Order of two Bloch levels at Γ in a tetragonal lattice with space group P4₁22

A particle in the infinite continuum has H = −∇² + V, with

V = −0.3 C₁ + 0.4 C₂
C₁ = cos x + cos y
C₂ = cos x sin y cos z − sin x cos y sin z

The coordinates are the phases bᵢ·r of the cell's reciprocal basis, so ∇² = ∂x² + ∂y² + 0.75∂z², with energies in units of ħ²b₁²/2m. Reciprocal vectors G = (h, j, l) have integer entries, and |G|² = h² + j² + 0.75l².

At Bloch vector k = (0, 0, 0), sector A is odd under (x, y, z) → (−x, −y, z + π) and (−x, y, −z). Sector B is even under (−y, −x, −z + π/2) and (−y, x, z + π/2). Bound their lowest levels, E_A and E_B, and Δ = E_B − E_A.

Bounds are rounded outwards (lower ones down, upper ones up). Percentages, and bounds on Δ for this V, come from the printed numbers.

Term by term V ≥ −(0.3×2 + 0.4×2) = −1.4, and subdividing the cell proves V ≥ v = −0.801.

Sector A has symmetrized waves of kinetic energy 0.75, 1, 1.75, …, of which twelve are needed.

function | kinetic energy t | mean square
f₁ = sin z | 0.75 | 1/2
f₂ = cos x sin z | 1.75 | 1/4
f₃ = cos y sin z | 1.75 | 1/4
f₄ = sin x cos y | 2 | 1/4
f₅ = cos x cos y sin z | 2.75 | 1/8
f₆ = sin y sin 2z | 4 | 1/4
f₇ = cos 2x sin z | 4.75 | 1/4
f₈ = sin 2x cos y | 5 | 1/4
f₉ = cos x sin y sin 2z | 5 | 1/8
f₁₀ = sin x cos y cos 2z | 5 | 1/8
f₁₁ = cos 2x sin y sin 2z | 8 | 1/8
f₁₂ = sin 2x cos y cos 2z | 8 | 1/8

C₁f₁ = f₂ + f₃
C₂f₁ = −(1/2) f₄ + (1/2) f₉ + (1/2) f₁₀
Vf₁ = −0.3 f₂ − 0.3 f₃ − 0.2 f₄ + 0.2 f₉ + 0.2 f₁₀
C₁f₂ = (1/2) f₁ + f₅ + (1/2) f₇
C₂f₂ = (1/4) f₆ − (1/4) f₈ + (1/4) f₁₁ + (1/4) f₁₂
Vf₂ = −0.15 f₁ − 0.3 f₅ + 0.1 f₆ − 0.15 f₇ − 0.1 f₈ + 0.1 f₁₁ + 0.1 f₁₂

So f₁ has energy θ = 0.75, and squared couplings (after normalization) w₂ = 0.3²/2 = 0.045, w₃ = 0.3²/2 = 0.045, w₄ = 0.2²/2 = 0.02, w₉ = 0.2²/4 = 0.01 and w₁₀ = 0.2²/4 = 0.01. Orthogonal to f₁ and f₂, H ≥ t + v ≥ 1 − 0.801 = 0.199. So E = 0.198 is a lower bound if the Schur complement of H − E on f₁ and f₂ is nonnegative. Each other function lowers that by at most the product of its couplings over t + v − E, which leaves 1/2 × [[a, b], [b, c]], with
a = 0.552 − 0.045/0.751 − 0.02/1.001 − 0.02/4.001 ≥ 0.4671
c = 0.776 − 0.0225/1.751 − 0.005/3.001 − 0.01125/3.751 − 0.005/4.001 − 0.005/7.001 ≥ 0.7565
b = −0.15
As a > 0 and ac ≥ b², E_A ≥ 0.198. From above, f₁ + u f₂ has energy (0.75 − 0.3 u + 0.875 u²)/(1 + 0.5 u²), and u = 0.29 gives E_A ≤ 0.707.

Sector B starts at t = 0, 1, 1.75, …, of which eight are needed.

function | t | mean square
g₁ = 1 | 0 | 1
g₂ = cos x + cos y | 1 | 1
g₃ = sin x sin z − sin y cos z | 1.75 | 1/2
g₄ = cos x cos y | 2 | 1/4
g₅ = cos x sin y cos z − sin x cos y sin z | 2.75 | 1/4
g₆ = cos 2x + cos 2y | 4 | 1
g₇ = sin 2x cos y sin z − cos x sin 2y cos z | 5.75 | 1/4
g₈ = cos 2x sin y cos z − sin x cos 2y sin z | 5.75 | 1/4

C₁g₁ = g₂
C₂g₁ = g₅
Vg₁ = −0.3 g₂ + 0.4 g₅
C₁g₂ = g₁ + 2 g₄ + (1/2) g₆
C₂g₂ = −(1/2) g₃ − (1/2) g₇ + (1/2) g₈
Vg₂ = −0.3 g₁ − 0.2 g₃ − 0.6 g₄ − 0.15 g₆ − 0.2 g₇ + 0.2 g₈

Here θ = 0, and w₂ = 0.3² = 0.09 and w₅ = 0.4²/4 = 0.04. Keeping g₁ and g₂, with E = −0.109 below 1.75 − 0.801:
a = 0.109 − 0.04/2.058 ≥ 0.0895
c = 1.109 − 0.02/1.058 − 0.09/1.308 − 0.0225/3.308 − 0.02/5.058 ≥ 1.0105
b = −0.3
As a > 0 and ac ≥ b², E_B ≥ −0.109. From above, g₁ + u g₂ has energy (−0.6 u + u²)/(1 + u²), and u = 0.28 gives E_B ≤ −0.083.

So far −0.816 ≤ Δ ≤ −0.281, which already puts B lower. Now let P project on a sector's n functions of least kinetic energy, listed above or not. Ritz's upper bound ignores the rest. Schur's lower bound keeps the couplings to them, but lowers V to −0.801 among them. Aronszajn's lowers W = V + 0.801 ≥ 0 to WP(PWP)⁻¹PW, and also bounds the second level, which Temple's inequality needs.

sector | n | Ritz (upper) | Schur | Aronszajn | Temple | (upper − best lower)/splitting | time
A | 1 | 0.75 | 0.19 | 0.19 | no bound | 76% | 4 ms
A | 4 | 0.665 | 0.604 | 0.614 | 0.432 | 6.9% | 4 ms
A | 10 | 0.6421 | 0.6351 | 0.6354 | 0.5573 | 0.91% | 5 ms
A | 23 | 0.63657 | 0.63633 | 0.63634 | 0.63145 | 0.031% | 5 ms
A | 51 | 0.6363622 | 0.6363611 | 0.6363611 | 0.6363185 | 0.00015% | 10 ms
B | 1 | 0.00 | −0.23 | −0.20 | −0.28 | 27% | 4 ms
B | 3 | −0.083 | −0.109 | −0.107 | −0.135 | 3.3% | 4 ms
B | 7 | −0.10118 | −0.10184 | −0.10182 | −0.10424 | 0.087% | 4 ms
B | 17 | −0.1017457 | −0.1017541 | −0.1017539 | −0.1018157 | 0.0011% | 5 ms

Hence −0.7381161 ≤ Δ ≤ −0.7381068, and B is lower. Among all the levels at this k (uncertified), E_A is shared by bands 2 and 3 and E_B is band 1.

First-order perturbation theory gives Δ = −0.75. Second order gives 0.75 − 0.09/1 − 0.02/1.25 − 0.02/4.25 ≈ 0.63929 for A, which is provably too high, by about 0.40% of |Δ|. For B it gives 0 − 0.09/1 − 0.04/2.75 ≈ −0.10455, which is provably too low, by about 0.38% of |Δ|.

With λV in place of V, the two unrounded second-order sums predict Δ ≈ −0.75 + 0.00616 λ².

λ | predicted | certified Δ
−1 | −0.744 | [−0.739, −0.738]
0.25 | −0.750 | [−0.750, −0.749]
0.5 | −0.748 | [−0.748, −0.747]
1 | −0.744 | [−0.739, −0.738]
2 | −0.725 | [−0.697, −0.696]
4 | −0.651 | [−0.632, −0.631]